Bottom of the lowest band, from local energies, in a base-centred orthorhombic lattice with space group Aem2

A particle in the infinite continuum has H = −∇² + V, where

V = 0.6 C₁ + 0.8 C₂ + 0.6 C₃
C₁ = cos x
C₂ = sin x sin y cos z
C₃ = sin 2x sin y sin z

The coordinates are the phases bᵢ·r of the conventional cell's reciprocal basis, so ∇² = ∂x² + 1.5∂y² + 2∂z², with energies in units of ħ²b₁²/2m. Reciprocal vectors G = (h, j, l) have integer entries with j + l even, and |G|² = h² + 1.5j² + 2l². Bound the least energy E₀, which is measured from V's mean.

Bounds are rounded outwards (lower ones down, upper ones up). Percentages come from the printed numbers.

Term by term V ≥ −(0.6×1 + 0.8×1 + 0.6×1) = −2, and subdividing the cell proves V ≥ v = −1.25. To improve on E₀ ≥ −1.25, write H = (∇ + ∇S)†·(∇ + ∇S) + ε, with S real and periodic. Here ε = V + ∇²S − |∇S|² is the local energy of exp(−S). The first term is nonnegative and annihilates exp(−S), so min ε ≤ E₀ ≤ max ε (Barta).

Build S from C₁, C₂ and C₃. Each symmetrized wave C below has −∇²C = tC, so its coefficient in ∇Cᵢ·∇Cⱼ is that in CᵢCⱼ times (tᵢ + tⱼ − t)/2.

wave | t | size at most
C₁ | 1 | 1
C₂ | 4.5 | 1
C₃ | 7.5 | 1
C₄ = cos 2x | 4 | 1
C₅ = sin x sin y sin z | 4.5 | 1
C₆ = cos 2y | 6 | 1
C₇ = sin 2x sin y cos z | 7.5 | 1
C₈ = cos 2z | 8 | 1
C₉ = cos x sin 2z | 9 | 1
C₁₀ = cos 2x cos 2y | 10 | 1
C₁₁ = cos 2x cos 2z | 12 | 1
C₁₂ = sin 3x sin y sin z | 12.5 | 1
C₁₃ = cos 2y cos 2z | 14 | 1
C₁₄ = cos x cos 2y sin 2z | 15 | 1
C₁₅ = cos 4x | 16 | 1
C₁₆ = cos 3x sin 2z | 17 | 1
C₁₇ = cos 2x cos 2y cos 2z | 18 | 1
C₁₈ = cos 4x cos 2y | 22 | 1
C₁₉ = cos 3x cos 2y sin 2z | 23 | 1
C₂₀ = cos 4x cos 2z | 24 | 1
C₂₁ = cos 4x cos 2y cos 2z | 30 | 1

C₁² = 1/2 + (1/2) C₄, so |∇C₁|² = 1/2 − (1/2) C₄
C₁C₂ = (1/2) C₇, so ∇C₁·∇C₂ = −(1/2) C₇
C₁C₃ = (1/2) C₅ + (1/2) C₁₂, so ∇C₁·∇C₃ = C₅ − C₁₂
C₂² = 1/8 − (1/8) C₄ − (1/8) C₆ + (1/8) C₈ + (1/8) C₁₀ − (1/8) C₁₁ − (1/8) C₁₃ + (1/8) C₁₇, so |∇C₂|² = 9/16 − (5/16) C₄ − (3/16) C₆ + (1/16) C₈ − (1/16) C₁₀ + (3/16) C₁₁ + (5/16) C₁₃ − (9/16) C₁₇
C₂C₃ = (1/8) C₉ − (1/8) C₁₄ − (1/8) C₁₆ + (1/8) C₁₉, so ∇C₂·∇C₃ = (3/16) C₉ + (3/16) C₁₄ + (5/16) C₁₆ − (11/16) C₁₉
C₃² = 1/8 − (1/8) C₆ − (1/8) C₈ + (1/8) C₁₃ − (1/8) C₁₅ + (1/8) C₁₈ + (1/8) C₂₀ − (1/8) C₂₁, so |∇C₃|² = 15/16 − (9/16) C₆ − (7/16) C₈ + (1/16) C₁₃ + (1/16) C₁₅ − (7/16) C₁₈ − (9/16) C₂₀ + (15/16) C₂₁

For S = s₁C₁ + s₂C₂ + s₃C₃, ε has mean −0.5 s₁² − 0.5625 s₂² − 0.9375 s₃², and its terms include C₁ times 0.6 − s₁, C₂ times 0.8 − 4.5 s₂ and C₃ times 0.6 − 7.5 s₃.

The coefficients 0.6, 8/45 and 0.08 would make ∇²S cancel V. Tuned for a term-by-term estimate, S = 0.25 C₁ + 0.18 C₂ + 0.08 C₃ gives
ε = −0.055475 + 0.35 C₁ − 0.01 C₂ + 0.041375 C₄ − 0.04 C₅ + 0.009675 C₆ + 0.045 C₇ + 0.000775 C₈ − 0.0054 C₉ + 0.002025 C₁₀ − 0.006075 C₁₁ + 0.04 C₁₂ − 0.010525 C₁₃ − 0.0054 C₁₄ − 0.0004 C₁₅ − 0.009 C₁₆ + 0.018225 C₁₇ + 0.0028 C₁₈ + 0.0198 C₁₉ + 0.0036 C₂₀ − 0.006 C₂₁.
The waves add up to at most 0.6261 in size, so E₀ ≥ −0.682.

Tuned for the true minimum, S = 0.33 C₁ + 0.16 C₂ + 0.079 C₃ gives
ε = −0.0747009375 + 0.27 C₁ + 0.08 C₂ + 0.0075 C₃ + 0.06245 C₄ − 0.05214 C₅ + 0.0083105625 C₆ + 0.0528 C₇ + 0.0011304375 C₈ − 0.00474 C₉ + 0.0016 C₁₀ − 0.0048 C₁₁ + 0.05214 C₁₂ − 0.0083900625 C₁₃ − 0.00474 C₁₄ − 0.0003900625 C₁₅ − 0.0079 C₁₆ + 0.0144 C₁₇ + 0.0027304375 C₁₈ + 0.01738 C₁₉ + 0.0035105625 C₂₀ − 0.0058509375 C₂₁.
At (π, π/2, 0), ε ≈ −0.296, and subdivision proves −0.330 ≤ ε ≤ 0.28 everywhere.

Since min ε is concave in S, it can be maximized numerically, and then proved by subdivision. The listed waves join S in order of their terms' sizes in the last ε above. The shortfall is measured from the upper end of −0.18011 ≤ E₀ ≤ −0.18010, which Ritz's method and a Schur complement give in 518 fully symmetric functions (the ground state is positive, so it has that symmetry).

waves in S | rounded coefficients of C₁, C₂, C₃ | E₀ ≥ | relative shortfall | time
C₁, C₂ and C₃ | 0.33, 0.15, 0.079 | −0.329 | 83% | 71 ms
+ C₄, C₇ | 0.50, 0.16, 0.066 | −0.305 | 69% | 0.2 s
+ C₅, C₁₂, C₁₉ | 0.48, 0.17, 0.074 | −0.230 | 28% | 0.98 s
+ C₆, C₁₃, C₁₆, C₁₇, C₂₁ | 0.51, 0.17, 0.076 | −0.207 | 15% | 0.5 s
+ C₈, C₉, C₁₀, C₁₁, C₁₄, C₁₅, C₁₈, C₂₀ | 0.51, 0.17, 0.076 | −0.199 | 10% | 0.7 s
+ 21 more from the previous row's ε | 0.53, 0.17, 0.076 | −0.1878 | 4.3% | 1.3 s

Add one wave to C₁, C₂ and C₃ and optimize again, for six of the 18 others. C₄ with a rounded coefficient of 0.039 gives E₀ ≥ −0.305 (removing 16% of the shortfall), C₅ with −0.027 gives −0.281 (32%), C₁₂ with 0.0060 gives −0.281 (32%) and C₁₇ with 0.0026 gives −0.317 (8.1%). C₇ and C₁₉ each remove little or nothing.

Second-order perturbation theory gives −0.6²×(1/2)/1 − 0.8²×(1/8)/4.5 − 0.6²×(1/8)/7.5 ≈ −0.2038, which is provably too low, by about 13% of |E₀|.